The best order of 6 unequal ions in a linear harmonic trap

6 classical particles move on the x axis: 2 of kind A (charge q = 2, trap energy x²), 3 of kind B (charge q = 6, trap energy 3x²) and 1 of kind C (charge q = 9, trap energy 4.5x²). A pair at distance r adds qq′/r. Find the order in the ground state, and enclose its energy E₀.

Bounds, including the cost of other orders, are rounded outwards (lower ones down, upper ones up), and the closest rival's energy down and its slack up. Percentages come from the printed bounds.

Clusters first. Write each trap energy as kx²/2. The k total 31, so Lagrange's identity bounds the trap energy below by Σ_pairs kk′r²/62, and each pair can be minimized alone.
pair | number | energy | best r | minimum
AA | 1 | (2/31)r² + 4/r | 3.141 | 1.9100
AB | 6 | (6/31)r² + 12/r | 3.141 | 5.7300
AC | 2 | (9/31)r² + 18/r | 3.141 | 8.5949
BB | 3 | (18/31)r² + 36/r | 3.141 | 17.1899
BC | 3 | (27/31)r² + 54/r | 3.141 | 25.7848
So E₀ ≥ 182.40. The sum of a triple's three such pair energies has the minimum (certified as below) ABA 14.332 (×3), ACA 20.145 (×1), ABB 31.033 (×6), ACB 42.812 (×6), BBB 57.537 (×1), BCB 75.803 (×3). Each pair lies in 4 triples, and dividing the total by 4 gives E₀ ≥ 197.78. The 15 clusters of 4, divided by 6, give 210.81. The 6 clusters of 5, divided by 4, give 221.36.

In a fixed order each pair energy is convex in x′ − x, so it lies above its tangent at trial positions, a constant force qq′/r². The particles then decouple. With G the net force on one from the others, minimizing kx²/2 − Gx gives E ≥ E_trial − Σ (kx − G)²/(2k) for that whole order. Take ABBCBA at −4.04, −2.58, −1, 0.71, 2.53, 4.01. For each later particle, a row gives the distance, the pair energy and the force on that particle.
A₁ | 1.46, 8.2192, 5.63 | 3.04, 3.9474, 1.298 | 4.75, 3.7895, 0.798 | 6.57, 1.8265, 0.278 | 8.05, 0.4969, 0.062
B₂ | 1.58, 22.7848, 14.421 | 3.29, 16.4134, 4.989 | 5.11, 7.045, 1.379 | 6.59, 1.8209, 0.276
B₃ | 1.71, 31.5789, 18.467 | 3.53, 10.1983, 2.889 | 5.01, 2.3952, 0.478
C₄ | 1.82, 29.6703, 16.302 | 3.3, 5.4545, 1.653
B₅ | 1.48, 8.1081, 5.478
particle | G | kx | slack
A₁ | −8.066 | −8.08 | 4.9×10⁻⁵
B₂ | −15.435 | −15.48 | 0.00017
B₃ | −6.115 | −6 | 0.0011
C₄ | 6.299 | 6.39 | 0.00046
B₅ | 15.37 | 15.18 | 0.0030
A₆ | 7.947 | 8.02 | 0.0013
The rows' pair energies sum to 18.2795 + 48.0641 + 44.1724 + 35.1248 + 8.1081, and the trap adds 76.8421. The minimum for ABBCBA is therefore in [230.5849, 230.5911].

trial for ABBCBA | lower | upper | gap/E₀
equal spacing 1.6 from −4.1, matched to the equilibrium | 223.9 | 231.8 | 3.4%
equilibrium rounded to 0.1 | 230.31 | 230.63 | 0.14%
equilibrium rounded to 0.01 | 230.5849 | 230.5911 | 0.0027%
equilibrium rounded to 0.001 | 230.590238 | 230.590259 | 9.1×10⁻⁶%
Measured from the final upper bound, the cluster bounds leave 21%, 14%, 8.6% and 4.0%.

The closest rival, AABCBB, taken at −4.18, −3.2, −1.96, −0.21, 1.52, 3.21, has the unbalanced forces 0.029, −0.084, 0.047, 0.019, 0.199, −0.18, so it can't go below its energy less its slack, 231.611 − 0.009 = 231.602. Certifying all 30 orders (up to reflection) at their equilibria, in interval arithmetic, took 0.03 s. The table has the lowest 14 and the highest two.
rank | order | spacings | E, at least
1 | ABBCBA | 1.46, 1.58, 1.71, 1.83, 1.47 | 230.590253
2 | AABCBB | 0.98, 1.24, 1.75, 1.73, 1.68 | 231.61
3 | ABBBCA | 1.45, 1.56, 1.47, 1.75, 1.73 | 231.98
4 | AABBCB | 0.97, 1.23, 1.51, 1.71, 1.94 | 232.13
5 | AACBBB | 1.00, 1.48, 1.71, 1.49, 1.67 | 232.32
6 | ABBCAB | 1.46, 1.57, 1.70, 1.34, 1.22 | 232.33
7 | ABACBB | 1.45, 1.14, 1.29, 1.72, 1.68 | 232.49
8 | ABCBAB | 1.47, 1.82, 1.70, 1.12, 1.20 | 232.52
9 | ABCABB | 1.47, 1.81, 1.25, 1.08, 1.65 | 232.93
10 | ABABCB | 1.44, 1.12, 1.07, 1.69, 1.94 | 233.21
11 | ABBACB | 1.45, 1.55, 1.06, 1.25, 1.93 | 233.33
12 | ACBBAB | 1.73, 1.75, 1.46, 1.11, 1.19 | 233.94
13 | BABCAB | 1.20, 1.11, 1.69, 1.33, 1.22 | 234.27
14 | ACABBB | 1.72, 1.29, 1.06, 1.47, 1.66 | 234.28
29 | BBBAAC | 1.65, 1.45, 1.01, 0.70, 1.29 | 238.10
30 | BBAABC | 1.63, 1.01, 0.67, 1.00, 1.78 | 238.78
The first equilibrium's energy is at most 230.590254. So 230.590253 ≤ E₀ ≤ 230.590254, and the ground state is ABBCBA. Any inequivalent order costs at least 1.0 more, about 0.43% of E₀.